Bound states of a waveguide dead end with one lead

· · · · A · ·
· B · C D E F
· G · · H · ·
I J K L M · ·
· · N · O → ·

The lettered columns are 2, 1, 1, 2, 1, 1 and 2 wide, and the rows, from the top, 2, 1, 2, 1 and 2 high. The arrow continues its row or column to infinity. With hard walls, bound the eigenvalues λₙ of −∇² below the continuum.

Bounds are rounded outwards (lower ones down, upper ones up).

The lead is 2 wide, so the continuum's edge is π²/4 = 2.467401. Cutting off the lead and separating these pieces, with Neumann conditions on all sides that aren't entirely wall, can only lower any level that lies below the edge:

piece | size | hard on | levels/π²
AD | 1×3 | top | 0 + (1/6)² = 1/36; too high: 0 + (1/2)² = 1/4
BG | 1×3 | left, right, top | too high: 1 + (1/6)² = 37/36
C | 2×1 | left, bottom, top | too high: (1/4)² + 1 = 17/16
EF | 3×1 | right, bottom, top | too high: (1/6)² + 1 = 37/36
HM | 1×3 | right | too high: (1/2)² + 0 = 1/4
IJ | 3×1 | left, bottom | too high: (1/6)² + (1/2)² = 5/18
KL | 3×1 | top | too high: 0 + (1/2)² = 1/4
N | 1×2 | left, right, bottom | too high: 1 + (1/4)² = 17/16
O | 1×2 | left, bottom | too high: (1/2)² + (1/4)² = 5/16

With one value below 1/4, at most one level lies there. Hard walls around ADHMO give 65/64, too high to show binding.

Hersch's method gives each shared border its own number p, and adds p∫ψ² over that border to the energy on one side and −p∫ψ² on the other, which changes nothing in total. Each rectangle then separates into intervals with these Robin coefficients at their ends (∞ at walls, 0 at leads), and the lettered part's energy is at least the lowest rectangle's level. The table gives each interval's two coefficients and its ground state, with rounded constants and coordinates measured within the rectangle, and adds up the exact levels, each rounded down.

cell | x ends: ground state | y ends: ground state | level ≥
A | (∞, ∞): sin(πx) | (−2.4, ∞): sinh(2.40(2−y)) | 9.869 − 5.759 = 4.110
B | (∞, ∞): sin(πx) | (−2.4, ∞): sinh(2.36(1−y)) | 9.869 − 5.558 = 4.311
C | (∞, −2.4): sinh(2.40x) | (∞, ∞): sin(πy) | −5.759 + 9.869 = 4.110
D | (2.4, 2.4): cos(1.84x − 0.92) | (−0.4, 2.4): sin(0.783(1−y) + 0.32) | 3.369 + 0.613 = 3.982
E | (−2.4, 2.4): exp(−2.4x) | (∞, ∞): sin(πy) | −5.760 + 9.869 = 4.109
F | (−2.4, ∞): sinh(2.40(2−x)) | (∞, ∞): sin(πy) | −5.759 + 9.869 = 4.110
G | (∞, ∞): sin(πx) | (−2.4, 2.4): exp(−2.4y) | 9.869 − 5.760 = 4.109
H | (∞, ∞): sin(πx) | (−2.4, 0.4): cosh(2.40(2−y) + 0.17) | 9.869 − 5.762 = 4.107
I | (∞, −2.4): sinh(2.40x) | (∞, ∞): sin(πy) | −5.759 + 9.869 = 4.110
J | (2.4, −1.3): sinh(1.23x + 0.57) | (∞, 2.4): sin(2.36y) | −1.514 + 5.587 = 4.073
K | (1.3, −1.3): exp(1.3x) | (2.4, ∞): sin(2.36(1−y)) | −1.690 + 5.587 = 3.897
L | (1.3, −2.4): cosh(2.40x + 0.61) | (∞, ∞): sin(πy) | −5.761 + 9.869 = 4.108
M | (2.4, ∞): sin(2.36(1−x)) | (−1.3, 2.4): sinh(1.23(1−y) + 0.57) | 5.587 − 1.514 = 4.073
N | (∞, ∞): sin(πx) | (∞, −2.4): sinh(2.40y) | 9.869 − 5.759 = 4.110
O | (∞, 0): sin(πx/2) | (∞, 1.3): sin(1.20y) | 2.467 + 1.436 = 3.903

The lowest is 3.897, which clears the edge.

Cut each lead off. A hard wall at the cut raises the levels. A Robin wall with the coefficient κ = √(t − ε), where t is that lead's threshold, can only lower any level that lies below the energy ε. With ε at the edge, finite elements (Lehmann–Goerisch from below, Ritz from above) bracket the count:

lead kept, in widths | Robin levels ≥ | hard levels ≤ | count | time
0 | 4.358 | 6.512 | 0 | 0.3 s
1/2 | 3.008 | 4.670 | 0 | 0.4 s
3/2 | 2.611 | 3.045 | 0 | 0.4 s

So no level lies below the edge.